Weighted cluster bounds for the extended Hubbard model on a chain with triangles, 7-rings and five sites per cell at n = 1

Spin-½ electrons move on an infinite one-dimensional lattice with sites A, B, C, D and E in each cell. Each cell's bonds, with the far end's cell offset in brackets, are of four types:
  α: A–D, A–E
  β: B–C, C–B(1)
  γ: D–E
  δ: C–E(1), D–C(1)
Coordination numbers are 2 for A and B, 4 for C, and 3 for D and E.

  H = Σ_bonds [−t T_ij + V q_i q_j] + Σ_sites (U/2) q_i²,

with T_ij = Σ_σ (c†_iσ c_jσ + h.c.) and q_i = n_i − 1. Here t = 1, V = 1.5 and U = 8. There is n = 1 electron per site, and e is the ground-state energy per site. How well do clusters of 2 to 8 sites bound e from below?

Bounds are rounded outwards (lower ones down, upper ones up), and levels are rounded down unless marked “about”. Unless stated otherwise, gaps and percentages come from the printed numbers.

Single bonds. Sharing each site's terms equally among its bonds writes H as a sum of two-site operators h.
  α, 2 per cell (1 = A, 2 = D): h = −T_12 + 1.5 q_1 q_2 + 2 q_1² + (4/3) q_2². With N = 0 to 4 electrons the lowest levels are 29/6, 5/3 − (1/3)√10 ≥ 0.6125, 11/12 − (1/12)√697 ≥ −1.2834, 5/3 − (1/3)√10 ≥ 0.6125 and 29/6.
  β, 2 per cell (1 = B, 2 = C): h = −T_12 + 1.5 q_1 q_2 + 2 q_1² + q_2². The levels are 4.5, 1.5 − 0.5√5 ≥ 0.3819, 0.75 − 0.25√73 ≥ −1.3861, 1.5 − 0.5√5 ≥ 0.3819 and 4.5.
  γ, 1 per cell (1 = D, 2 = E): h = −T_12 + 1.5 q_1 q_2 + (4/3)(q_1² + q_2²). The levels are 25/6, 1/3, −1.5, 1/3 and 25/6.
  δ, 2 per cell (1 = C, 2 = E): h = −T_12 + 1.5 q_1 q_2 + q_1² + (4/3) q_2². The levels are 23/6, 7/6 − (1/6)√37 ≥ 0.1528, 5/12 − (1/12)√601 ≥ −1.6263, 7/6 − (1/6)√37 ≥ 0.1528 and 23/6.
The minima add, so e ≥ [2 × (−1.2834) + 2 × (−1.3861) − 1.5 + 2 × (−1.6263)]/5 ≥ −2.0184.

Upper bounds come from trial states. Uncorrelated sites, filled at random so as to minimize just the on-site terms, have energy 0. A Hartree–Fock state (local spins up to 0.46, a net spin of 0.10 per site) gives e ≤ −0.3568. Matrix-product states of bond dimension 16, 40 and 100 give e ≤ −0.4152, −0.4316 and −0.4340, the last with Sᶻ = 1/2 per cell. A gap is the distance from a lower bound to −0.4340, relative to the energy 0.4340 gained over the uncorrelated sites.

Anderson's clusters. Averaging a ground state over the lattice's symmetries keeps its energy and gives equivalent terms equal means. The equivalent sites are D ~ E. So if a cluster operator h has the same total coefficient, for each type of term, as one cell of H − μ Σ q_i, then 5e = ⟨h⟩, which is at least the lowest level λ of h over all sectors of particle number and Sᶻ. Each bound has its own best μ, and a cluster's means refer to a mixture of the lowest states of h with the right density. Several clusters (I, II, …) may share h, and then their λ add. In equal sharing, each of them counts once for every symmetric copy that it has per cell. The table gives the lower bound on e when each total is shared equally, and when the shares are optimized. Sites are named by position, so B1 is site B of cell 1.
row | sites | shape | bonds | largest sector | equal weights | optimized | gap | seconds
(a) | A0 D0 E0; C0 B1 E1 | triangle; path | 2α 1γ; 1β 1δ | 9 | −0.9329 | −0.9236 | 113% | 0.1
(b) | A0 D0 E0 C1; A0 D0 B1 C1 | triangle, one dangling site; path | 2α 1γ 1δ; 1α 1β 1δ | 36 | −1.0388 | −0.7947 | 83% | 0.3
(c) | A0 D0 E0 C1; B0 C0 B1 C1 | triangle, one dangling site; path | 2α 1γ 1δ; 3β | 36 | −1.0503 | −0.7519 | 73% | 0.3
(d) | A0 D0 E0 B1 C1 | triangle, two dangling sites | 2α 1β 1γ 1δ | 100 | −0.8125 | −0.7359 | 70% | 0.2
(e) | A0 C0 D0 E0 B1 C1 | triangle, three dangling sites | 2α 2β 1γ 1δ | 400 | −0.9114 | −0.6244 | 44% | 0.6
(f) | C0 A1 B1 D1 E1 C2 | triangle, three dangling sites | 2α 1β 1γ 2δ | 400 | −0.9152 | −0.7333 | 69% | 0.5
(g) | A0 C0 D0 E0 B1 C1 E1 | triangle, four dangling sites | 2α 2β 1γ 2δ | 1225 | −0.7268 | −0.6139 | 41% | 2
(h) | C0 A1 B1 C1 D1 E1 C2 | triangle, four dangling sites | 2α 2β 1γ 2δ | 1225 | −0.6993 | −0.6157 | 42% | 2
(i) | C0 A1 B1 C1 D1 E1 B2 C2 | triangle, 7-ring | 2α 4β 1γ 2δ | 4900 | −0.6215 | −0.6008 | 38% | 8
With equal weights (b), (c), (e) and (f) each lose to some smaller cluster. Optimized, (g) with 7 sites beats every equal-weight row.

Number the sites as listed, from 1. Row (a) has bonds α 12 13, γ 23 in I and β 12, δ 13 in II. Its optimized weights, at μ = −1.86, round to
  h on I = −2(T_12 + T_13)/2 − T_23 + 4 q_1² + 4.8(q_2² + q_3²)/2 + 3(q_1 q_2 + q_1 q_3)/2 + 1.5 q_2 q_3 + 1.86 q_1 + 1.43(q_2 + q_3)/2.
  h on II = −2 T_12 − 2 T_13 + 4 q_2² + 4 q_1² + 3.2 q_3² + 3 q_1 q_2 + 3 q_1 q_3 + 1.86 q_2 + 1.86 q_1 + 2.29 q_3.
With 0, 1, 2, … electrons the lowest levels are about 10.01, 3.16, −1.261, −1.262, 1.64, 7.26, 16.59 on I; 11.19, 1.48, −3.27, −3.356, 0.94, 9.69, 23.21 on II. The proved minima give e ≥ [−1.2617 − 3.3561]/5 ≥ −0.9236.

Row (d) has bonds α 12 13, β 45, γ 23, δ 25. Its optimized weights, at μ = 0.16, round to
  h = −1.1 T_12 − 0.9 T_13 − 2 T_45 − T_23 − 2 T_25 + 4 q_1² + 4 q_4² + 4 q_5² + 7.88 q_2² + 0.12 q_3² + 4.36 q_1 q_2 − 1.36 q_1 q_3 + 3 q_4 q_5 + 1.5 q_2 q_3 + 3 q_2 q_5 − 0.16 q_1 − 0.16 q_4 − 0.16 q_5 − 0.1 q_2 − 0.22 q_3.
The levels are about 31.30, 13.71, 3.98, −0.65, −3.689, −3.679, −3.682, −1.22, 2.95, 12.34, 29.70. The proved minimum gives e ≥ −3.6894/5 ≥ −0.7379. A separate certificate, not shown, has less rounded coefficients, and its own minimum over all particle numbers gives −0.7359.

Row (e) has bonds α 13 14, β 25 56, γ 34, δ 36. Its optimized weights, at μ = 0.15, round to
  h = −1.4 T_13 − 0.6 T_14 − 0.44 T_25 − 1.56 T_56 − T_34 − 2 T_36 + 4 q_1² + 4 q_5² + 4 q_6² + 7.73 q_3² + 0.27 q_4² + 2.78 q_1 q_3 + 0.22 q_1 q_4 + 1.65 q_2 q_5 + 1.35 q_5 q_6 + 1.5 q_3 q_4 + 3 q_3 q_6 − 0.15 q_1 − 0.15 q_5 + 0.05 q_2 − 0.2 q_6 − 0.04 q_3 − 0.26 q_4.
The levels are about 31.25, 15.32, 6.78, 1.13, −2.74, −3.125, −3.125, −3.128, −2.89, 0.60, 5.77, 13.96, 29.75. The proved minimum gives e ≥ −3.1279/5 ≥ −0.6256. A separate certificate with less rounded coefficients gives −0.6244.

Row (g) has bonds α 13 14, β 25 56, γ 34, δ 27 36. In its certificate, at μ = 0.19, h is the sum over rows of the coefficient times the average of the operators.
operators | equal share | mean at equal shares (uncertified) | optimized coefficient, rounded
T_ij on α bonds, total −2:
  T_13 | 1/2 | 0.22 | −1.29
  T_14 | 1/2 | 1.12 | −0.71
T_ij on β bonds, total −2:
  T_25 | 1/2 | 0.72 | −0.66
  T_56 | 1/2 | 0.81 | −1.34
T_ij on δ bonds, total −2:
  T_27 | 1/2 | 1.36 | −0.35
  T_36 | 1/2 | 1.23 | −1.65
q_i² on C, total 4:
  q_2² | 1/2 | 0.22 | 0.86
  q_6² | 1/2 | 0.23 | 3.14
q_i² on D and E, total 8:
  q_3² | 1/3 | 0.22 | 7.89
  q_4² | 1/3 | 0.17 | 0.08
  q_7² | 1/3 | 0.17 | 0.03
q_i q_j on α bonds, total 3:
  q_1 q_3 | 1/2 | −0.01 | 3.39
  q_1 q_4 | 1/2 | −0.09 | −0.39
q_i q_j on β bonds, total 3:
  q_2 q_5 | 1/2 | −0.06 | 1.77
  q_5 q_6 | 1/2 | −0.07 | 1.23
q_i q_j on δ bonds, total 3:
  q_2 q_7 | 1/2 | −0.16 | −0.55
  q_3 q_6 | 1/2 | −0.14 | 3.55
q_i on C, total −0.19:
  q_2 | 1/2 | −0.004 | −0.06
  q_6 | 1/2 | 0.02 | −0.13
q_i on D and E, total −0.38:
  q_3 | 1/3 | 0.02 | −0.19
  q_4 | 1/3 | −0.06 | −0.18
  q_7 | 1/3 | 0.01 | −0.01
The terms that leave no choice add −T_34 + 4 q_1² + 4 q_5² + 1.5 q_3 q_4 − 0.19 q_1 − 0.19 q_5.
The levels are about 31.45, 14.38, 6.37, 0.94, −2.28, −2.83, −3.065, −3.070, −3.068, −2.97, −2.47, 0.41, 5.23, 12.88, 29.55. The proved minimum gives e ≥ −3.0705/5 = −0.6141. A separate certificate with less rounded coefficients gives −0.6139. Equal weights let ⟨T_14⟩ exceed ⟨T_13⟩ by 0.90, and the optimum brings both to about 0.70.

Reweighting (g) gains 0.1129, or 39% of its gap at equal weights. By the unrounded bounds of separate runs, reweighting only T_ij gives 20% of that gain, only q_i q_j gives 15%, only q_i² gives 5% and only q_i gives 4%. Reweighting all but T_ij gives 80%, all but q_i q_j gives 88%, all but q_i² gives 22% and all but q_i gives 99%.

The gap 0.1799 of (g) splits among the terms of H by the difference of their uncertified means:
term | coefficient per site | mean in the bound | in the best trial state | part of the gap
T_ij on α bonds | −0.4 | 0.69664 | 0.74816 | −0.0206
T_ij on β bonds | −0.4 | 0.90414 | 0.60389 | 0.1201
T_ij on γ bonds | −0.2 | 0.30870 | 0.09607 | 0.0425
T_ij on δ bonds | −0.4 | 1.01482 | 0.59634 | 0.1674
q_i² on A | 0.8 | 0.10811 | 0.10797 | −0.0001
q_i² on B | 0.8 | 0.16592 | 0.08616 | −0.0638
q_i² on C | 0.8 | 0.20075 | 0.15852 | −0.0338
q_i² on D and E | 1.6 | 0.15882 | 0.10092 | −0.0926
q_i q_j on α bonds | 0.6 | −0.04750 | −0.05127 | −0.0023
q_i q_j on β bonds | 0.6 | −0.08174 | −0.03878 | 0.0258
q_i q_j on γ bonds | 0.3 | −0.02078 | −0.00665 | 0.0042
q_i q_j on δ bonds | 0.6 | −0.09342 | −0.03833 | 0.0331

Result: −0.6008 ≤ e ≤ −0.4340, a gap of 38%. The lower bound comes from row (i), by a separate certificate that is not shown. The best mean-field energy found, −0.3568, is too high by 0.0772 to 0.2440.